Ground-state phase diagram of the Ising model on the square lattice

The infinite square lattice consists of the integer points (x, y), with metric R² = x² + y². Each site has a spin σ = ±1, and H = Σ J σᵢσⱼ, counting each pair once, with couplings labelled by symmetry class.

class | R² | example | pairs per site
1 | 1 | (0,0) to (1,0) | 2
3 | 4 | (0,0) to (2,0) | 2
6 | 9 | (0,0) to (3,0) | 2

Bound the ground-state energy per site, E₀, for all real J₁, J₃ and J₆.

With spatial averages C = ⟨σᵢσⱼ⟩, the energy per site is E = 2J₁C₁ + 2J₃C₃ + 2J₆C₆. An inequality that holds in every state of a small cluster can be averaged over all the cluster's symmetry images. That makes it a linear constraint on these moments in any configuration, periodic or not. Below, a, b, c, … are the values on a cluster's sites, in order, and brackets give the classes of their pairs.

On the straight row a (0,0), b (1,0), c (2,0) [ab, bc in class 1; ac in 3], ⟨(a−b+c)²⟩ = 3 − 4C₁ + 2C₃ ≥ 1, as the sum is odd, so L₁ = 1 − 2C₁ + C₃ ≥ 0.
On the straight row a (0,0), b (1,0), c (3,0) [ab in 1; bc in 3; ac in 6], (a−b+c)² ≥ 1 gives L₂ = 1 − C₁ − C₃ + C₆ ≥ 0.
On the sites of L₂, (b+c−a)² ≥ 1 gives L₃ = 1 − C₁ + C₃ − C₆ ≥ 0.
On the sites of L₂, (a+b−c)² ≥ 1 gives L₄ = 1 + C₁ − C₃ − C₆ ≥ 0.
On the sites of L₂, (a+b+c)² ≥ 1 gives L₅ = 1 + C₁ + C₃ + C₆ ≥ 0.
On the sites of L₁, (a+b+c)² ≥ 1 gives L₆ = 1 + 2C₁ + C₃ ≥ 0.

These enclose a polytope with 5 vertices. As E is linear, its least value at a vertex bounds E₀ from below.

vertex | k with Lₖ = 0 | C₁ | C₃ | C₆ | E
I | 1, 2, 3, 4 | 1 | 1 | 1 | 2J₁ + 2J₃ + 2J₆
II | 2, 4, 5, 6 | −1 | 1 | −1 | 2J₃ − 2J₁ − 2J₆
III | 3, 4, 6 | −1/3 | −1/3 | 1 | (6J₆ − 2J₁ − 2J₃)/3
IV | 1, 3, 5, 6 | 0 | −1 | 0 | −2J₃
V | 1, 2, 5 | 1/3 | −1/3 | −1 | (2J₁ − 2J₃ − 6J₆)/3

Periodic structures realize these:
I: σ = +1 everywhere.
II: σ = −1 only where x + y ≡ 0 mod 2 (2-site √2×√2 cell).
III: σ = −1 only where x − y ≡ 0 mod 3 (3-site cell).
IV: σ = −1 only where x − y ≡ 0, 1 mod 4 (4-site cell).
V: σ = −1 only where x − y ≡ 0, 1, 2 mod 6 (6-site cell).

As all 5 are realized, the bound is always exact. A realized vertex is a ground state wherever no adjacent vertex (in brackets) is lower:
I: J₁ + J₆ ≤ 0 (II), J₁ + J₃ ≤ 0 (III), J₁ + 2J₃ + J₆ ≤ 0 (IV), J₁ + 2J₃ + 3J₆ ≤ 0 (V).
II: J₁ + J₆ ≥ 0 (I), J₁ + 3J₆ ≥ 2J₃ (III), J₁ + J₆ ≥ 2J₃ (IV), J₁ ≥ J₃ (V).
III: J₁ + J₃ ≥ 0 (I), 2J₃ ≥ J₁ + 3J₆ (II), J₁ ≥ 2J₃ + 3J₆ (IV).
IV: J₁ + 2J₃ + J₆ ≥ 0 (I), 2J₃ ≥ J₁ + J₆ (II), 2J₃ + 3J₆ ≥ J₁ (III), J₁ + 2J₃ ≥ 3J₆ (V).
V: J₁ + 2J₃ + 3J₆ ≥ 0 (I), J₃ ≥ J₁ (II), 3J₆ ≥ J₁ + 2J₃ (IV).

The last table starts from the box in which each moment has its own range, and admits the Lₖ by cluster size. It counts the region's vertices and those that a structure realizes. The searches whose results were kept took 0.4 s.

inequalities | vertices | realized | relative volume
none | 8 | 2 | 4.50
up to 3 sites | 5 | 5 | 1.00